Ground-state bootstrap of a soft mode with two components

On the whole of ℝ², with ħ = 1, H = ½(p_x² + p_y²) + V and
  V = −(x² + y²) + 0.1(x² + y²)² + 0.5x²y².
Bound the ground energy E₀ on both sides.

Bounds, including derived ones, are rounded outwards (lower ones down, upper ones up). Widths, growth factors and percentages come from the printed numbers, and keep two significant digits.

Expanded, V = 0.1x⁴ + 0.7x²y² + 0.1y⁴ − x² − y². The ground state is invariant under y → −y, x → −x and (x, y) → (y, x). The partial derivatives of V are
  V_x = 0.4x³ + 1.4xy² − 2x
  V_y = 1.4x²y + 0.4y³ − 2y
Stationarity, ⟨[H, O]⟩ = 0, gives
  O = xp_x: ⟨p_x²⟩ = 0.4⟨x⁴⟩ + 1.4⟨x²y²⟩ − 2⟨x²⟩
So E₀ = ⟨ε⟩, with ε = 0.3x⁴ + 2.1x²y² + 0.3y⁴ − 2x² − 2y².

Every state has ⟨O†O⟩ ≥ 0, and the ground state also has ⟨O†[H, O]⟩ ≥ 0, as O cannot lower its energy. For O = ∂_x + W, with a polynomial W, these are ⟨P⟩ ≥ 0 and ⟨N⟩ ≥ 0, where
  P = xV_x + W² − W_x, N = ½V_xx − 2WV_x + 0.5|∇W|², and likewise in the other variables.

From below:
  O = ∂_x + 0.2x: P₁ = 0.4x⁴ + 1.4x²y² − 1.96x² − 0.2
  O = ∂_y + 0.2y: P₂ = 1.4x²y² + 0.4y⁴ − 1.96y² − 0.2
  ε − 0.5P₁ − 0.5P₂ = 0.1x⁴ + 0.7x²y² + 0.1y⁴ − 1.02x² − 1.02y² + 0.2
This equals −2.5 + 0.502x²y² + vᵀGv, where the positive pivots of G's Gaussian elimination show that it is a sum of squares:
  v = (y², x², 1), G = [0.1, 0.099, −0.51; 0.099, 0.1, −0.51; −0.51, −0.51, 2.7], pivots ≈ 0.10, 0.0020, 0.086
Hence E₀ ≥ −2.5.

From above:
  O = ∂_x + x: N₃ = −0.8x⁴ − 2.8x²y² + 4.6x² + 0.7y² − 0.5
  O = ∂_y + y: N₄ = −2.8x²y² − 0.8y⁴ + 0.7x² + 4.6y² − 0.5
  −ε − 0.38N₃ − 0.38N₄ = 0.004x⁴ + 0.028x²y² + 0.004y⁴ − 0.014x² − 0.014y² + 0.38
This equals 0.35 + 0.023x²y² + vᵀGv:
  v = (y², x², 1), G = [0.004, 0.0025, −0.007; 0.0025, 0.004, −0.007; −0.007, −0.007, 0.03], pivots ≈ 0.0040, 0.0024, 0.015
Hence E₀ ≤ −0.35.

From below:
  O = ∂_x − 0.87x + 0.17x³ + 0.57xy²: P₅ = 0.0289x⁶ + 0.1938x⁴y² + 0.3249x²y⁴ + 0.1042x⁴ + 0.4082x²y² − 1.7531x² − 0.57y² + 0.87
  O = ∂_x − 0.64x + 0.17x³ + 0.51xy²: N₆ = −0.136x⁶ − 0.884x⁴y² − 1.428x²y⁴ + 1.32205x⁴ + 4.6123x²y² + 0.13005y⁴ − 2.2864x² + 0.3736y² − 0.7952
  O = ∂_y − 0.87y + 0.57x²y + 0.17y³: P₇ = 0.3249x⁴y² + 0.1938x²y⁴ + 0.0289y⁶ + 0.4082x²y² + 0.1042y⁴ − 0.57x² − 1.7531y² + 0.87
  O = ∂_y − 0.64y + 0.51x²y + 0.17y³: N₈ = −1.428x⁴y² − 0.884x²y⁴ − 0.136y⁶ + 0.13005x⁴ + 4.6123x²y² + 1.32205y⁴ + 0.3736x² − 2.2864y² − 0.7952
  ε − 0.71P₅ − 0.16N₆ − 0.71P₇ − 0.16N₈ = 0.001241x⁶ + 0.001643x⁴y² + 0.001643x²y⁴ + 0.001241y⁶ − 0.006318x⁴ + 0.04442x²y² − 0.006318y⁴ − 0.044551x² − 0.044551y² − 0.980936
This equals −1.22 + 0.039x²y² + Σ vᵀGv:
  v = (y², x², 1), G = [0.007482, 0.00731, −0.0417755; 0.00731, 0.007482, −0.0417755; −0.0417755, −0.0417755, 0.239064], pivots ≈ 0.0075, 3.4×10⁻⁴, 0.0031
  v = (x³, x), G = [0.001241, −0.0069; −0.0069, 0.039], pivots ≈ 0.0012, 6.4×10⁻⁴
  v = (y³, x²y, y), G = [0.001241, 0.0008215, −0.0069; 0.0008215, 0.001643, −0.0046; −0.0069, −0.0046, 0.039], pivots ≈ 0.0012, 0.0011, 6.3×10⁻⁴
Hence E₀ ≥ −1.22.

Give weight 1 to x and y and weight 2 to each momentum. Both conditions, for all O up to a total weight, and stationarity, for products of two such O, form a semidefinite program in the moments. Its least and greatest ⟨H⟩ bound E₀, and its duals are checked exactly. The width between the bounds is relative to the zero-point energy, E₀ − min V ≈ 1.63.

constraints | free moments | lower | upper | width | seconds
⟨V⟩ with position moments only | 3 | −2.5001 | none | — | 0.02
weight 2, without ⟨O†[H, O]⟩ ≥ 0 | 3 | −2.41 | none | — | 0.02
weight 2 (8 operators) | 3 | −2.41 | −0.40 | 1.2 | 0.05
weight 3 (16 operators) | 6 | −1.02 | −0.40 | 0.38 | 0.08
weight 4 (30 operators) | 10 | −0.8714 | −0.66 | 0.13 | 0.1
weight 5 (50 operators) | 15 | −0.86760 | −0.806 | 0.038 | 0.2
weight 6 (80 operators) | 21 | −0.8674577 | −0.8653 | 0.0013 | 0.6
weight 7 (120 operators) | 29 | −0.86745284 | −0.867415 | 2.3×10⁻⁵ | 1
weight 8 (175 operators) | 38 | −0.86745273 | −0.86745231 | 2.6×10⁻⁷ | 3

Trial states give E₀ ≤ −0.64 (Hartree product) and E₀ ≤ −0.86745272 (44 oscillator states a variable). The bootstrap's upper bound passes the first at weight 4.

With constraints left out at weight 6, each bound's distance from the opposite end of the best interval, [−0.86745273, −0.86745272], grows by the factor in brackets:

restriction | lower | upper
no product of two momenta | −0.86778 (×66) | −0.72 (×68)
no O above weight 2 mixes variables | −1.03 (×33000) | −0.49 (×180)
⟨O†O⟩ only without momenta | −0.86763 (×36) | −0.845 (×10)
⟨O†[H, O]⟩ ≥ 0 only to weight 5, stationarity kept | −0.86760 (×30) | −0.806 (×29)
⟨O†O⟩ only to weight 5 | −0.867478 (×5.1) | −0.852 (×7.2)

The same constraints bound other means. The further columns are uncertified.

mean of | certified at weight 6 | a loose optimum at weight 2, without ⟨O†[H, O]⟩ ≥ 0 | Hartree product state
x² | [1.5647, 1.5671] | 2.55 | 2.97
x²y² | [0.8607, 0.8621] | 0 within 10⁻⁴ | 0.93
x⁴ | [5.972, 5.989] | 12.99 | 12.93
p_x² | [0.4648, 0.4678] | 0.098 | 0.54

O = x − 0.04x³ − 0.13xy² has zero mean, ⟨O[H, O]⟩ ≤ 0.2449 and ⟨O²⟩ ≥ 0.9658, so E₁ − E₀ ≤ 0.254 (diagonalization gives 0.233). The variance of x is at least 1.564, so the dipole sum rule makes its polarizability at least 4 × 1.564² ≥ 9.784. A Gaussian with variances 0.32 and 0.29, centred at (−1.7, 0), gives E₀ ≤ −0.580, above the best upper bound by 18% of the zero-point energy.